Zero-point energy of ⁷Li²⁸Si⁻ from local energies

The ³Σ⁻ state of ⁷Li²⁸Si⁻, not rotating and with electron spin ignored, is modelled in cm⁻¹ on the whole line by

H = −4.328 d²/dx² + V, V = 6880y² + 300y³ + 400y⁴, y = 1 − e⁻ˣ < 1.

Here x = 1.2(r − 2.538) for a bond length r in Å, and the reduced mass 5.6093 u gives the kinetic coefficient K = 4.328. V was fitted to B3LYP/def2-TZVPPD energies from 2.13 to 3.38 Å (rms error 5 cm⁻¹ about its unrounded minimum) and made to keep a single well outside that range; the rounded numbers define H.

Enclose the lowest eigenvalue E₀, and test the spectroscopic formulas for ⁷Li²⁸Si⁻ against it. All claims are about this model, not about experiment.

Bounds, including any figure marked "at least", are rounded outwards (lower ones down, upper ones up). Slacks and percentages come from the printed numbers.

Expanding, V = 6880(x² − 0.9564x³ + 0.5761x⁴ + …). Perturbation theory then gives levels Y₀₀ + ωₑ(v + ½) − ωₑxₑ(v + ½)², with ωₑ = 2√(4.328·6880) = 345.11818, ωₑxₑ = 3.68291 and Dunham's constant Y₀₀ = 0.06897.

A Morse curve D(y − η)² has levels (2v + 1)√(KD)(1 − η) − K(v + ½)². With D = 6837 and η = −0.00037, V minus that curve is about −0.000936 − 5.059y + 43y² + 300y³ + 400y⁴, which is at least −0.12 (lowest at y = 0.040). So

E₀ ≥ √(4.328·6837)·1.00037 − 4.328/4 − 0.12 ≥ 170.88.

For A = d/dx + W(y), H = K A†A + U with U = V − KW² + K(1 − y)dW/dy, so E₀ ≥ min U. A linear W repeats the Morse comparison. A term wy² in W would cancel the 300y³ at w ≈ 0.869, and keeps U bounded below for |w| < √(400/4.328) = 9.61. Take

W = −0.47826 + 39.89y + 0.865y²,
U ≈ 171.654 − 0.01912y − 10.67y² + 1.326y³ + 396.8y⁴.

U has minima 171.582 at y = −0.117 and 171.582 at y = 0.115, so E₀ ≥ 171.58. That removes 85% of the Morse bound's slack. It is still 0.13 under the best upper bound below, 171.7057407. In an uncertified grid solution the discarded K⟨A†A⟩ accounts for 0.00025 cm⁻¹, and the rest is the mean of U above the bound.

From above, take φ = exp(−39.53x − 40e⁻ˣ). Integrating by parts, 80⟨yⁿ⁺¹⟩ = (0.94 − n)⟨yⁿ⟩ + n⟨yⁿ⁻¹⟩, so ⟨y⟩ = 0.01175, ⟨y²⟩ = 0.01249119, ⟨y³⟩ = 0.0001282 and ⟨y⁴⟩ = 0.00046512. The kinetic energy is 4.328·39.53/2, and

E₀ ≤ ⟨H⟩ ≈ 85.54292 + 85.93937 + 0.03847 + 0.18605, at most 171.7069.

The local energy Hφ/φ ≈ 172.164 − 10.39y − 44.8y² + 300y³ + 400y⁴ has variance σ² = 1.0922. Also V ≥ 6860(y + 0.001)² − 1, which puts E₁ above 506.7. Temple's inequality, E₀ ≥ ⟨H⟩ − σ²/(E₁ − ⟨H⟩), then lowers ⟨H⟩ by 1.0922/(506.7 − 171.7069) ≈ 0.00326, to E₀ ≥ 171.7035.

Now multiply φ by a polynomial F(y). Any positive ψ gives Barta's bound E₀ ≥ min Hψ/ψ, which is the factorization with W = −ψ′/ψ; a linear program chooses F for it. Temple's bound uses the F of lowest energy (Ritz's). Each slack is the distance below 171.7057407, relative to the anharmonic shift |E₀ − ωₑ/2| = 0.853.

degree ≤ | Barta | slack | Temple | slack | Ritz (upper) | time
0 | 148.91 | 2670% | 171.7035 | 0.26% | 171.7069 | 200 ms
2 | 171.18 | 62% | 171.7043 | 0.17% | 171.70652 | 500 ms
4 | 171.50 | 24% | 171.705707 | 0.0040% | 171.7057487 | 500 ms
6 | 171.6985 | 0.85% | 171.7057406 | 1.2×10⁻⁵% | 171.7057408 | 700 ms
8 | 171.70496 | 0.092% | 171.7057406 | 1.2×10⁻⁵% | 171.7057407 | 1.4 s

Barta's certificate for degree ≤ 6 is F = 1 + 0.009022y + 0.05398y² − 0.244y³ − 0.474y⁴ − 0.344y⁵. Its local energy dips to 171.69902 at y = −0.233, 171.69858 at y = −0.023 and 171.69867 at y = 0.161, while φ has an rms width of 0.11 in y. Sturm's theorem shows that neither F nor (H − 171.6985)(Fφ)/φ has a root with y ≤ 1.

Barta's bound passes Temple's for φ alone at degree 8. For ⁷Li²⁸Si⁻ the best enclosure is 171.7057406 ≤ E₀ ≤ 171.7057407 cm⁻¹. Hence ωₑ/2 = 172.559 is too high by at least 0.85, ωₑ/2 − ωₑxₑ/4 = 171.6384 is too low by at least 0.067 and ωₑ/2 − ωₑxₑ/4 + Y₀₀ = 171.70733 is too high by at least 0.0015.

Gaps and ratios use the printed bounds unless stated. Intermediate decimals and uncertified values are each rounded from full precision. The final lower bound is the table's at degree 6, and the worked certificates are lower rungs.